A parabolic quantum dot with Dresselhaus coupling in a magnetic field

An electron in the continuum plane has H = ½π² + 1.125r² + (1/3)(σ_xπ_x − σ_yπ_y) + ½σ_z, with π = p + 2(−y, x) for a field B = 4, Pauli matrices σ and ħ = m = e = 1. Enclose E, the lowest level with J = L_z − σ_z/2 = −3/2.

Bounds, including intermediate ones, are rounded outwards (lower ones down, upper ones up). Relative gaps and percentages come from the printed numbers.

The Fock–Darwin frequencies are Ω = √(2.25 + 4) = 2.5 and Ω ± B/2 = 4.5 and 0.5. With n₊ and n₋ circular quanta, L_z = n₊ − n₋ and the energy is 2.5 + 4.5n₊ + ½n₋ + ½σ_z. The coupling raises n₊ while turning ↓ to ↑, with the squared element (1/3·4.5)²(n₊ + 1)/2.5 = 0.9(n₊ + 1), and raises n₋ while turning ↑ to ↓, with (1/90)(n₋ + 1). The sector is a chain with energies aᵢ and bonds bᵢ from i to i + 1:
i | n₊, n₋, spin | aᵢ | bᵢ²
0 | 0, 1, ↑ | 3.5 | 1/45
1 | 0, 2, ↓ | 3 | 0.9
2 | 1, 2, ↑ | 8.5 | 1/30
3 | 1, 3, ↓ | 8 | 1.8
4 | 2, 3, ↑ | 13.5 | 2/45
5 | 2, 4, ↓ | 13 | 2.7
6 | 3, 4, ↑ | 18.5 | 1/18

Read as a gauge field, the coupling costs 1/9, and the diamagnetic inequality gives H ≥ 1.5 − 1/9 − 0.5 = 8/9. Completing a square on each mode instead leaves 2.5 − 0.5 − 0.2 for ↓ and 2.5 + 0.5 − 1/45 for ↑, so H ≥ 1.8.

Cutting the chain gives upper bounds. For lower bounds, Cauchy–Schwarz trades each bond b of the tail for shifts −w and −b²/w of its two sites. If the tail then stays above ε, there are at most as many levels below ε as negative pivots dᵢ = aᵢ − ε − bᵢ²/dᵢ₊₁.

Keep 3 sites, with w alternating between 0.0067 and 0.18 from b₂ on. Site 3 becomes 8 − 0.18 − (1/30)/0.0067 ≥ 2.84487, and site 4 becomes 13.5 − 0.0067 − 1.8/0.18 ≥ 3.49330. Every two sites these rise by 3.3 and 0. At ε = 2.80947:
  d₂ = 5.69053 − 0.0067 ≈ 5.68383
  d₁ = 0.19053 − 0.9/5.68383 ≈ 0.032186
  d₀ = 0.69053 − (1/45)/0.032186 ≈ 0.00010
With no negative pivots, E ≥ 2.80947. The plain cut at ε = 2.80965 has
  d₂ = 5.69035
  d₁ = 0.19035 − 0.9/5.69035 ≈ 0.0321875
  d₀ = 0.69035 − (1/45)/0.0321875 ≈ −0.000049
With one negative pivot, E ≤ 2.80965.

Keep 5 sites, with w alternating between 0.0045 and 0.18 from b₄ on. Site 5 becomes 13 − 0.18 − (2/45)/0.0045 ≥ 2.9434567901, and site 6 becomes 18.5 − 0.0045 − 2.7/0.18 ≥ 3.4955000000. Every two sites these rise by 2.5 and 0. At ε = 2.8094759671:
  d₄ = 10.6905240329 − 0.0045 ≈ 10.686024033
  d₃ = 5.1905240329 − 1.8/10.686024033 ≈ 5.0220797177
  d₂ = 5.6905240329 − (1/30)/5.0220797177 ≈ 5.68388667642
  d₁ = 0.1905240329 − 0.9/5.68388667642 ≈ 0.032181678234
  d₀ = 0.6905240329 − (1/45)/0.032181678234 ≈ 0.00000000054
With no negative pivots, E ≥ 2.8094759671. The plain cut at ε = 2.8094759696 has
  d₄ = 10.6905240304
  d₃ = 5.1905240304 − 1.8/10.690524 ≈ 5.02215062
  d₂ = 5.6905240304 − (1/30)/5.02215062 ≈ 5.68388676763
  d₁ = 0.1905240304 − 0.9/5.68388676763 ≈ 0.032181678275
  d₀ = 0.6905240304 − (1/45)/0.032181678275 ≈ −0.0000000011
With one negative pivot, E ≤ 2.8094759696.

In exact arithmetic, with gaps relative to the oscillator energy 2.5:
sites | first w | lower | upper | relative gap | seconds
1 | 0.72 | 2.77 | 3.51 | 0.30 | 0.03
2 | 0.18 | 2.78 | 2.96 | 0.072 | 0.04
3 | 0.0067 | 2.80947 | 2.80965 | 7.2e-5 | 0.04
4 | 0.18 | 2.8094755 | 2.8094816 | 2.4e-6 | 0.04
5 | 0.0045 | 2.8094759671 | 2.8094759696 | 1.0e-9 | 0.04

The eigenstate's weights on sites 0 to 4 are about 0.0434, 0.9306, 0.0259, 3.4e-5 and 5.4e-7 (uncertified). They give ⟨σ_z⟩ ≈ −0.861. Second-order perturbation theory from site 1 gives 3 − (1/45)/0.5 − 0.9/5.5 ≈ 2.7919, which is below the best lower bound by 0.70% of 2.5.

The lowest level at six values of J:
J | without the coupling | lower | upper
3/2 | 6.5 | 6.19006 | 6.19007
1/2 | 2 | 1.84090 | 1.84091
−1/2 | 2.5 | 2.32483 | 2.32484
−3/2 | 3 | 2.80947 | 2.80948
−5/2 | 3.5 | 3.29474 | 3.29475
−7/2 | 4 | 3.78056 | 3.78057
Of these, J = 1/2 is the lowest. Any other J has n₊ ≥ 2 or n₋ ≥ 4, so its quanta carry at least 2. Completing squares with a share 0.3 of that energy absorbs the coupling, and leaves at least 2.5 + 0.7·2 + min(−0.5 − 0.2/0.3, 0.5 − (1/45)/0.3) ≥ 2.733, so J = 1/2 is the ground state.